A particle in a floor plan of ten rectangles

· A · · ·
B C D E ·
F G H I J

The columns are 1, 1, 4, 3 and 1 wide, and the rows, from the top, 2, 1 and 4 high. Bound the lowest eigenvalue λ of the continuum −∇² in the lettered region, with ψ = 0 on its walls. How is the kinetic energy shared between the directions?

Bounds, including the ranges in percent, are rounded outwards (lower ones down, upper ones up). Gaps and those ranges come from the printed bounds.

Enlarging the region lowers λ, so the enclosing 10×7 box gives λ ≥ π²(1/100 + 1/49) ≥ 0.3001. Rounding it into a disc of the same area 51 also lowers it (Faber–Krahn), so λ ≥ 2.4048²π/51 ≥ 0.3562. Along a wall-to-wall chord of length ℓ, the kinetic energy is at least π²/ℓ² per unit probability. Summed over the axis-parallel chords through a point, 1/ℓ² is 1/100 + 1/49 = 149/4900 in G; 1/81 + 1/49 = 130/3969 in C; 1/100 + 1/25 = 1/20 in F, H and I; 1/81 + 1/25 = 106/2025 in B, D and E; 1/100 + 1/16 = 29/400 in J; 1/49 + 1 = 50/49 in A. So λ ≥ 149π²/4900 ≥ 0.3001.

The inscribed 9×5 rectangle BCDEFGHI gives λ ≤ 106π²/2025 ≤ 0.5167. A better trial state mixes the normalized ground states of two rectangles, each extended by zero: u₁ on BCDEFGHI (9×5, level 0.5167) and u₂ on FGHIJ (10×4, level 0.7156). Where they overlap, (∫uᵢuⱼ, ∫∇uᵢ·∇uⱼ) is (0.913, 0.451) for u₁u₂. These are rounded to the safe side, and ψ = 10u₁ + u₂ has ∫ψ² ≥ 119.26 and ∫|∇ψ|² ≤ 61.4056, so λ ≤ 0.5149.

Hersch's method gives each shared edge its own number p, and adds p∫ψ² over that edge to the energy on one side and −p∫ψ² on the other, which changes nothing in total. Each rectangle then separates into intervals with these Robin coefficients at their ends (∞ at walls), and λ is at least the lowest rectangle's level. The table gives each interval's two coefficients and its ground state, with rounded constants and coordinates measured within the rectangle, and adds up the exact levels, each rounded down.

rectangle | x ends: ground state | y ends: ground state | level ≥
A | (∞, ∞): sin(πx) | (−3.061, ∞): sinh(3.06(2−y)) | 9.8696 − 9.3696 = 0.5000
B | (∞, −1.126): sinh(0.623x) | (−0.687, ∞): sin(0.939(1−y)) | −0.3877 + 0.8823 = 0.4946
C | (1.126, −0.245): sin(0.681x + 0.54) | (−0.74, 3.061): sin(0.177(1−y) + 0.058) | 0.4643 + 0.0314 = 0.4957
D | (0.245, 0.055): cos(0.249x − 0.78) | (−0.851, ∞): sin(0.659(1−y)) | 0.0619 + 0.4339 = 0.4958
E | (−0.055, ∞): sin(0.486(3−x)) | (−0.912, ∞): sin(0.509(1−y)) | 0.2362 + 0.2594 = 0.4956
F | (∞, −0.956): sin(0.362x) | (∞, 0.687): sin(0.605y) | 0.1308 + 0.3659 = 0.4967
G | (0.956, −0.417): sin(0.345x + 0.35) | (∞, 0.74): sin(0.613y) | 0.1188 + 0.3752 = 0.4940
H | (0.417, 0.119): cos(0.319x − 0.92) | (∞, 0.851): sin(0.627y) | 0.1016 + 0.3927 = 0.4943
I | (−0.119, 1.04): sin(0.304(3−x) + 0.28) | (∞, 0.912): sin(0.634y) | 0.0927 + 0.4014 = 0.4941
J | (−1.04, ∞): sinh(0.348(1−x)) | (∞, ∞): sin(πy/4) | −0.1210 + 0.6168 = 0.4958

Hence λ ≥ 0.4940, set by G. Subdividing tightens this. Each row below uses the optimal p on its grid for the lower bound, and Rayleigh–Ritz with piecewise biquadratic functions for the upper one. Graded parts grow as 1:3:5:… from both ends.

parts per side | numbers p | functions | lower | upper | gap/upper | time
1 | 12 | 25 | 0.4944 | 0.5020 | 1.5% | 5 ms
2 equal | 64 | 129 | 0.4951 | 0.4985 | 0.68% | 10 ms
4 equal | 288 | 577 | 0.4959 | 0.4974 | 0.30% | 30 ms
8 equal | 1216 | 2433 | 0.49655 | 0.49722 | 0.13% | 0.1 s
8 graded | 1216 | 2433 | 0.49687 | 0.49716 | 0.058% | 0.2 s
16 graded | 4992 | 9985 | 0.497050 | 0.497133 | 0.017% | 0.6 s

The certificate's 0.4940 closes 98% of the gap between Faber–Krahn's 0.3562 and the upper bound 0.497133.

Let T be the ground state's kinetic energy along the x axis. Multiplying that term by t is the same as dividing lengths along the axis by √t, and the new level is at most 0.497133 + (t − 1)T.

t | lower | upper | hence
0.25 | 0.41854 | 0.41864 | T ≤ 0.105
0.64 | 0.46004 | 0.46017 | T ≤ 0.104
0.81 | 0.47755 | 0.47769 | T ≤ 0.104
1.21 | 0.51839 | 0.51855 | T ≥ 0.101
1.44 | 0.54175 | 0.54193 | T ≥ 0.101
4 | 0.79988 | 0.80018 | T ≥ 0.100

With 0.497050 ≤ λ ≤ 0.497133, T is 20% to 21% of λ along x (the best trial state has 20.5%).